A donor in an oblate valley

The masses along x, y and z are 1, 1 and 0.2. In effective atomic units H = ½p_x² + ½p_y² + 2.5p_z² − 1/r. Enclose E, the third level with L_z = m = 1 and even parity under z → −z, in the 3D continuum.

Bounds are rounded outwards (lower ones down, upper ones up). Gaps and percentages come from the printed numbers.

Lowering every inverse mass to 1 leaves a Coulomb level with n = 4, so E ≥ −1/(2·1·4²) ≥ −0.03125.

To prove E ≥ ε, show that H − ε has at most two negative eigenvalues. For a share t of the kinetic energy, write H − ε = [t(p² + λ²)/2 − 1/r] + W. The bracket is diagonal in the Sturmians, which are Coulomb functions with the common exponent λ and ⟨1/r⟩ = 1. Its entries are tλn − 1, with n = radial nodes + ℓ + 1, so only the first few are negative. W is a sum of squares ‖Xψ‖². Projecting each Xψ on a few Sturmians can only lower it, and leaves a finite matrix (Bazley–Fox).

Take t = 1, λ = 0.23 and ε = −0.02646, so that W = 2p_z² + 0.00001. Drop the last term, which is positive. Let c₁ to c₁₂ be ψ's coefficients on (nℓ) = 2p, 3p, 4p, 4f, 5p, 5f, 6p, 6f, 6h, 7p, 7f, 7h. The bracket is nonnegative on all others, and on these it gives
  −0.54c₁² − 0.31c₂² − 0.08c₃² − 0.08c₄² + 0.15c₅² + 0.15c₆² + 0.38c₇² + 0.38c₈² + 0.38c₉² + 0.61c₁₀² + 0.61c₁₁² + 0.61c₁₂².
Projected on n ≤ 6, the term in p_z² adds
  0.1825(c₁ + (12/25)c₂ − (2√10/125)c₃ − 1.487c₄ − (√5/25)c₅ − (3√30/25)c₆ − (3√35/125)c₇ − 0.3718c₈ − (√14/50)c₁₀ − (3√2/25)c₁₁)²
  + 0.2208(c₂ + (7√10/40)c₃ + (√15/30)c₄ − (√5/12)c₅ − (√30/4)c₆ − (√35/20)c₇ − (√15/5)c₈ − (√14/24)c₁₀ − (√2/4)c₁₁)²
  + 0.2415(c₃ + (2√6/21)c₄ + (√2/3)c₅ + (2√3/21)c₆ − (√14/7)c₇ − (4√6/7)c₈ − (√35/21)c₁₀ − (2√5/7)c₁₁)²
  + 0.4301(c₄ + (5√2/24)c₆ − (1/6)c₈ − (√14/3)c₉ − (√30/72)c₁₁ − (√42/18)c₁₂)²
  + 0.2147(c₅ + (√6/7)c₆ − (√70/14)c₁₀ − (3√10/7)c₁₁)²
  + 0.4107(c₆ − (√15/15)c₁₁ − (4√21/15)c₁₂)².
The sum has the diagonal −0.358, −0.0472, 0.230, 0.770, 0.427, 1.12, 0.472, 1.02, 1.05, 0.712, 1.17, 1.28. Eliminating c₁₂ down to c₁ gives the pivots 1.28, 1.15, 0.665, 1.02, 0.935, 0.413, 0.820, 0.284, 0.455, 0.016, −0.248, −0.513. With only two negative pivots, E ≥ −0.02646.

Now every square is projected on n ≤ N + 1 and ℓ ≤ max ℓ + 1. The upper bound is Rayleigh–Ritz's on n ≤ N, with its own λ, and both are checked in interval arithmetic.
N | max ℓ | functions | λ | t | lower | upper | gap/binding | seconds, given λ
4 | 3 | 4 | 0.25 | 0.86 | −0.0271 | −0.0173 | 0.43 | 0.07
6 | 5 | 9 | 0.25 | 0.77 | −0.0244 | −0.0212 | 0.14 | 0.07
8 | 7 | 16 | 0.3 | 0.51 | −0.02320 | −0.02227 | 0.041 | 0.07
11 | 10 | 30 | 0.3 | 0.5 | −0.02277 | −0.022608 | 0.0071 | 0.08
15 | 11 | 54 | 0.4 | 0.28 | −0.022676 | −0.0226547 | 9.4e-4 | 0.09
21 | 13 | 98 | 0.4 | 0.28 | −0.0226627 | −0.02266095 | 7.7e-5 | 0.1
29 | 16 | 168 | 0.5 | 0.18 | −0.02266158 | −0.022661421 | 7.0e-6 | 0.1
41 | 20 | 310 | 0.6 | 0.12 | −0.0226614827 | −0.0226614744 | 3.7e-7 | 0.4
The binding energy obeys 0.0226614744 ≤ −E ≤ 0.0226614827, and relative gaps use its lower end. The earlier lower bounds fall short of the best upper one by 38% (heaviest mass) and 17% (the worked projection).

At N = 21 and ε = −0.0226627, W = 0.36(p_x² + p_y²) + 2.36p_z² + 0.0002627. Without the term in p_x² + p_y², the bound is −0.061; without p_z², the bound is −0.051.

Keeping only the lowest angular momenta, at N = 21 and the same λ, with t searched afresh:
max ℓ | its weight in ψ at N = 41 (uncertified) | lower | upper
1 | 0.8729 | −0.034 | −0.0173
3 | 0.1052 | −0.0251 | −0.0214
5 | 0.0187 | −0.02294 | −0.02241
7 | 0.0027 | −0.022703 | −0.022619
9 | 3.6e-4 | −0.0226685 | −0.0226544

The best Ritz function's moments (uncertified) are ⟨1/r⟩ ≈ 0.0453, ⟨x² + y²⟩ ≈ 836, ⟨z²⟩ ≈ 266, ⟨p_x² + p_y²⟩ ≈ 0.0351 and ⟨p_z²⟩ ≈ 0.00204.

Other levels, bounded the same way:
sector | level | lower | upper | level − E ≥ | ≤
m = 0, even in z | 1 | −0.269355 | −0.269334 | −0.246694 | −0.246672
m = 0, odd in z | 1 | −0.042784 | −0.042782 | −0.020123 | −0.020120
m = 1, odd in z | 1 | −0.024572 | −0.024570 | −0.001911 | −0.001908
m = 1, even in z | 1 | −0.083655 | −0.083650 | −0.060994 | −0.060988

Varying the mass along z:
mass along z | binding at least | at most
0.06 | 0.016645 | 0.016646
0.14 | 0.020846 | 0.020848
0.2 | 0.022661 | 0.022662
0.28 | 0.024386 | 0.024387